Is there a complete gap above band 4 of a tetragonal lattice with space group P4₁?

An atom in the infinite continuum has H = −∇² + V with

V = 1.5 (sin x sin z − sin y cos z) + 1.5 [sin(x + y) sin z + sin(x − y) cos z].

The coordinates are the phases bᵢ·r of the cell's reciprocal basis, so ∇² = ∂x² + ∂y² + 0.75∂z², with energies in units of ħ²b₁²/2m. Reciprocal vectors G = (h, j, l) have integer entries, and |G|² = h² + j² + 0.75l². Bound Δ = min E₅(k) − max E₄(k), over the whole Brillouin zone of the primitive cell.

Bounds are rounded outwards (lower ones down, upper ones up), and squared distances are rounded up. Percentages and bounds on Δ come from the printed numbers, unless marked “before rounding” or “by slope”.

Term by term V ≥ −(1.5×2 + 1.5×2) = −6, and subdividing the cell proves V ≥ v = −3.5. Treated as separate oscillators (uncertified), the wells give Δ ≈ 1.8.

well at (in units of π) | per primitive cell | V | curvatures κ | quanta √(2κ) | lowest level
(1.48, 0.12, 0.31) | 4 | −3.49 | 1.62, 2.42, 3.99 | 1.80, 2.20, 2.82 | −0.08

Symmetry and time reversal leave 1/8 of the zone, a polyhedron with corners Γ = (0, 0, 0), Z = (0, 0, 1/2), M = (1/2, 1/2, 0), M′ = (1/2, −1/2, 0), A = (1/2, 1/2, 1/2) and A′ = (1/2, −1/2, 1/2), where |k|² ≤ 11/16. Plane waves up to a cutoff give upper bounds. On the rest H(k) ≥ d(G) = (|G| − |k|max)² − 3.5. If every d exceeds 0.6, subtracting Σ V|G⟩⟨G|V/(d − 0.6) over them (Schur) gives a lower matrix, whose levels below 0.6 are lower bounds at every k. Where a coarse search puts the edges, the two matrices give:

G² up to | waves | least d | E₄ at Γ | E₅ at Γ
3 | 29 | (√4 − 0.829)² − 3.5 ≈ −2.1 | ≤ 0.129, no lower bound | ≤ 0.542, no lower bound
5.75 | 81 | (√6.75 − 0.829)² − 3.5 ≈ −0.4 | ≤ −0.079, no lower bound | ≤ 0.368, no lower bound
9.75 | 147 | (√10 − 0.829)² − 3.5 ≈ 1.9 | [−0.158, −0.122] | [0.317, 0.350]
14.75 | 277 | (√15.75 − 0.829)² − 3.5 ≈ 6.4 | [−0.1302, −0.1289] | [0.34347, 0.34429]
20 | 455 | (√20.75 − 0.829)² − 3.5 ≈ 10.4 | [−0.129456, −0.129419] | [0.343944, 0.343982]

With 455 waves, the symmetry points and corners show that Δ ≤ 0.344 + 0.13 = 0.474:

k | levels for V = 0 | lower bands, roughly | E₄ | E₅
Γ | 0, 3/4 (×2), 1 (×4) | −0.96, −0.58, −0.58 | [−0.130, −0.129] | [0.343, 0.344]
Z | 3/16 (×2), 19/16 (×8) | −0.86, −0.86, −0.28 | [−0.278, −0.276] | [0.437, 0.438]
X = (1/2, 0, 0) | 1/4 (×2), 1 (×4) | −0.90, −0.69, −0.55 | [−0.174, −0.173] | [0.360, 0.361]
R = (1/2, 0, 1/2) | 7/16 (×4), 23/16 (×8) | −0.82, −0.82, −0.36 | [−0.363, −0.361] | [0.486, 0.487]
M | 1/2 (×4), 5/4 (×8) | −0.85, −0.64, −0.64 | [−0.256, −0.255] | [0.380, 0.381]
A | 11/16 (×8) | −0.79, −0.79, −0.40 | [−0.405, −0.404] | [0.383, 0.384]

In between, use that H(k) − |k|² is affine in k. Cut the domain into eight cells and freeze the four lowest states of each centre. Their top Ritz value is at least E₄ and convex in k, so the corners prove E₄ ≤ 0.238:

corners (worst 6 cells) | top Ritz value there
Γ, (1/2, 0, 1/4), A, A′ | 0.238, −0.215, 0.064, 0.041
Γ, Z, A, A′ | 0.173, −0.131, 0.090, 0.067
Γ, M, (1/2, 0, 0), (1/2, 0, 1/4) | 0.146, 0.011, −0.121, −0.127
Γ, M, (1/4, 1/4, 1/4), (1/2, 0, 1/4) | 0.134, −0.025, −0.195, −0.104
Γ, (1/2, 0, 0), M′, (1/2, 0, 1/4) | 0.123, −0.107, −0.009, −0.112
Γ, (1/2, 0, 1/4), M′, (1/4, −1/4, 1/4) | 0.121, −0.075, −0.037, −0.195

For E₅, cut the domain afresh, and in each cell add to the lower matrix a large multiple of the projector on the centre's four lowest states. That has rank four, so the least eigenvalue μ is still at most E₅. For any point c, μ − |k − c|² is concave in k, so its least value at the corners bounds the whole cell. With rounded entries this gives E₅ ≥ 0.020:

corners (worst 6 cells) | μ there | c | squared distance to c | least difference
Γ, (1/2, 0, 1/4), (1/2, 0, 1/2), A′ | 0.173, 0.381, 0.444, 0.221 | (0.23, −0.23, 0.23) | 0.146, 0.127, 0.181, 0.201 | 0.020
Γ, (1/2, 0, 1/4), M′, A′ | 0.170, 0.330, 0.281, 0.235 | (0.23, −0.23, 0.23) | 0.146, 0.127, 0.186, 0.201 | 0.024
Γ, (1/2, 0, 1/4), A, (1/2, 0, 1/2) | 0.189, 0.378, 0.225, 0.433 | (0.24, 0.24, 0.24) | 0.159, 0.126, 0.186, 0.176 | 0.030
Γ, M, A, (1/2, 0, 1/4) | 0.192, 0.283, 0.237, 0.314 | (0.23, 0.23, 0.23) | 0.146, 0.186, 0.201, 0.127 | 0.036
Γ, Z, (1/2, 0, 1/2), A′ | 0.237, 0.369, 0.435, 0.225 | (0.25, −0.25, 0.25) | 0.172, 0.172, 0.172, 0.172 | 0.053
Γ, Z, A, (1/2, 0, 1/2) | 0.244, 0.367, 0.231, 0.418 | (0.25, 0.25, 0.25) | 0.172, 0.172, 0.172, 0.172 | 0.059

Conversely, E₄ ≥ −0.129456 at Γ and E₅ ≤ 0.3436 at (1/8, 0, 0), found by the bisection below, so Δ ≤ 0.473056. The slack is the distance to that, as a share of its size. Now bisect the worst cell repeatedly, each half keeping its parent's bound if that is better. Here the corner values and distances aren't rounded. For comparison, the last column uses only that √(E + 3.5) has slope at most 1 in k, with at least as many cells.

cells | max E₄ ≤ | min E₅ ≥ | Δ ≥ | slack | time | Δ ≥, by slope
3 + 3 | 0.518 | −0.213 | −0.731 | 255% | 2.5 s | −4.472
8 + 8 | 0.238 | 0.024 | −0.214 | 145% | 8.6 s | −3.030
40 + 40 | −0.053 | 0.247 | 0.300 | 37% | 44 s | −1.538
200 + 200 | −0.127 | 0.322 | 0.449 | 5.1% | 210 s | −0.651
800 + 800 | −0.1294 | 0.3405 | 0.4699 | 0.67% | 780 s | −0.188

So 0.4699 ≤ Δ ≤ 0.473056, and the gap is complete. Before rounding, the cutoff's uncertainty in the two levels behind the upper bound makes up 2.5% of this interval. Discarding the cells whose bounds rule them out puts the maximum within 0.21 of Γ, up to symmetry. The oscillator estimate is about 3.8 times the gap.

The same proof at other depths gives:

V scaled by | max E₄ | min E₅ | Δ
0.25 | [0.979, 0.987] | [0.722, 0.731] | [−0.265, −0.248]
0.5 | [0.684, 0.694] | [0.680, 0.694] | [−0.014, 0.010]
0.75 | [0.319, 0.322] | [0.539, 0.560] | [0.217, 0.241]
1 | [−0.129456, −0.1294] | [0.3405, 0.3436] | [0.4699, 0.473056]

The gap opens between 0.25 and 0.75 times this depth.